A quadrilateral in the magnetic field B = 4

The vertices are (0, 0), (5, 0), (3, 2) and (1, 1). Bound the lowest eigenvalue λ₁ of the continuum (−i∇ − A)², with curl A = B and hard walls.

Bounds, including that on |A|, are rounded outwards (lower ones down, upper ones up). Percentages come from the printed bounds.

The flux is 4×5.5/2π = 3.50 quanta. Take A = B(−0.8y + 0.7, 0.2x − 0.5).

corner | A/B | squared
(0, 0) | (0.7, −0.5) | 0.74
(5, 0) | (0.7, 0.5) | 0.74
(3, 2) | (−0.9, 0.1) | 0.82
(1, 1) | (−0.1, −0.3) | 0.1

So |A| ≤ 0.906B, and by the triangle inequality no √λₙ moves faster than 0.906 per unit of B. If the bound so carried for level n exceeds Ritz value n − 1, Lehmann–Goerisch restores tight lower bounds below n. Each step thus spends at least one level. At B = 0, where Lehmann–Goerisch starts the chain from Liu's bound on a higher level, 4.8703 ≤ λ₁ ≤ 4.8704. Each row carries one bound to the next field, checks it against the Ritz value below it, and encloses λ₁ there.

at the old B | new B | carried bound | Ritz | λ₁
λ₂₆ ≥ 73.97 | 0.02 | (√73.97 − 0.01812)² ≥ 73.65 | λ₂₅ ≤ 72.46 | 4.870 to 4.871
λ₂₄ ≥ 69.33 | 0.04 | (√69.33 − 0.01812)² ≥ 69.02 | λ₂₃ ≤ 67.84 | 4.870 to 4.871
λ₂₂ ≥ 65.87 | 0.1 | (√65.87 − 0.05436)² ≥ 64.99 | λ₂₁ ≤ 62.41 | 4.870 to 4.872
λ₂₁ ≥ 61.78 | 0.14 | (√61.78 − 0.03624)² ≥ 61.21 | λ₂₀ ≤ 60.11 | 4.871 to 4.872
λ₂₀ ≥ 59.52 | 0.24 | (√59.52 − 0.0906)² ≥ 58.13 | λ₁₉ ≤ 56.49 | 4.874 to 4.875
λ₁₉ ≥ 56.01 | 0.28 | (√56.01 − 0.03624)² ≥ 55.46 | λ₁₈ ≤ 54.55 | 4.875 to 4.876
λ₁₈ ≥ 54.03 | 0.38 | (√54.03 − 0.0906)² ≥ 52.70 | λ₁₇ ≤ 52.06 | 4.879 to 4.880
λ₁₇ ≥ 51.54 | 0.52 | (√51.54 − 0.12684)² ≥ 49.73 | λ₁₆ ≤ 49.10 | 4.887 to 4.888
λ₁₆ ≥ 48.65 | 0.64 | (√48.65 − 0.10872)² ≥ 47.14 | λ₁₅ ≤ 46.64 | 4.896 to 4.897
λ₁₅ ≥ 46.21 | 0.82 | (√46.21 − 0.16308)² ≥ 44.01 | λ₁₄ ≤ 43.57 | 4.913 to 4.914
λ₁₄ ≥ 43.14 | 0.92 | (√43.14 − 0.0906)² ≥ 41.95 | λ₁₃ ≤ 41.50 | 4.925 to 4.926
λ₁₃ ≥ 41.26 | 1.12 | (√41.26 − 0.1812)² ≥ 38.96 | λ₁₂ ≤ 38.73 | 4.951 to 4.952
λ₁₂ ≥ 38.43 | 1.42 | (√38.43 − 0.2718)² ≥ 35.13 | λ₁₁ ≤ 34.98 | 5.000 to 5.001
λ₁₁ ≥ 34.64 | 1.6 | (√34.64 − 0.16308)² ≥ 32.74 | λ₁₀ ≤ 32.54 | 5.035 to 5.036
λ₁₀ ≥ 32.39 | 1.76 | (√32.39 − 0.14496)² ≥ 30.76 | λ₉ ≤ 30.57 | 5.069 to 5.070
λ₉ ≥ 30.48 | 2.1 | (√30.48 − 0.30804)² ≥ 27.17 | λ₈ ≤ 26.94 | 5.153 to 5.154
λ₈ ≥ 26.87 | 2.3 | (√26.87 − 0.1812)² ≥ 25.02 | λ₇ ≤ 24.80 | 5.209 to 5.210
λ₇ ≥ 24.76 | 2.7 | (√24.76 − 0.3624)² ≥ 21.28 | λ₆ ≤ 21.07 | 5.335 to 5.336
λ₆ ≥ 21.03 | 3.02 | (√21.03 − 0.28992)² ≥ 18.45 | λ₅ ≤ 18.33 | 5.450 to 5.451
λ₅ ≥ 18.30 | 3.36 | (√18.30 − 0.30804)² ≥ 15.75 | λ₄ ≤ 15.68 | 5.584 to 5.585
λ₄ ≥ 15.61 | 3.9 | (√15.61 − 0.48924)² ≥ 11.98 | λ₃ ≤ 11.85 | 5.825 to 5.826
λ₃ ≥ 11.83 | 4 | (√11.83 − 0.0906)² ≥ 11.21 | λ₂ ≤ 8.610 | 5.87367 to 5.87370

After 22 steps with 556 quintic functions (6.8 s), 5.87367 ≤ λ₁ ≤ 5.87370, a width of 0.0030% of the magnetic shift, which is about 5.87370 − 4.8703 = 1.0034. Also 8.609 ≤ λ₂ ≤ 8.610. The Landau bound λ₁ ≥ B reaches 68% of λ₁, and the diamagnetic bound, which is the field-free 4.8703, reaches 83%. Uncertified, the field-free state has the position covariance C ≈ [0.253, 0.0103; 0.0103, 0.0963], so its shift B² det C/tr C ≈ 1.11 in the best linear gauge is 1.11 times the true one.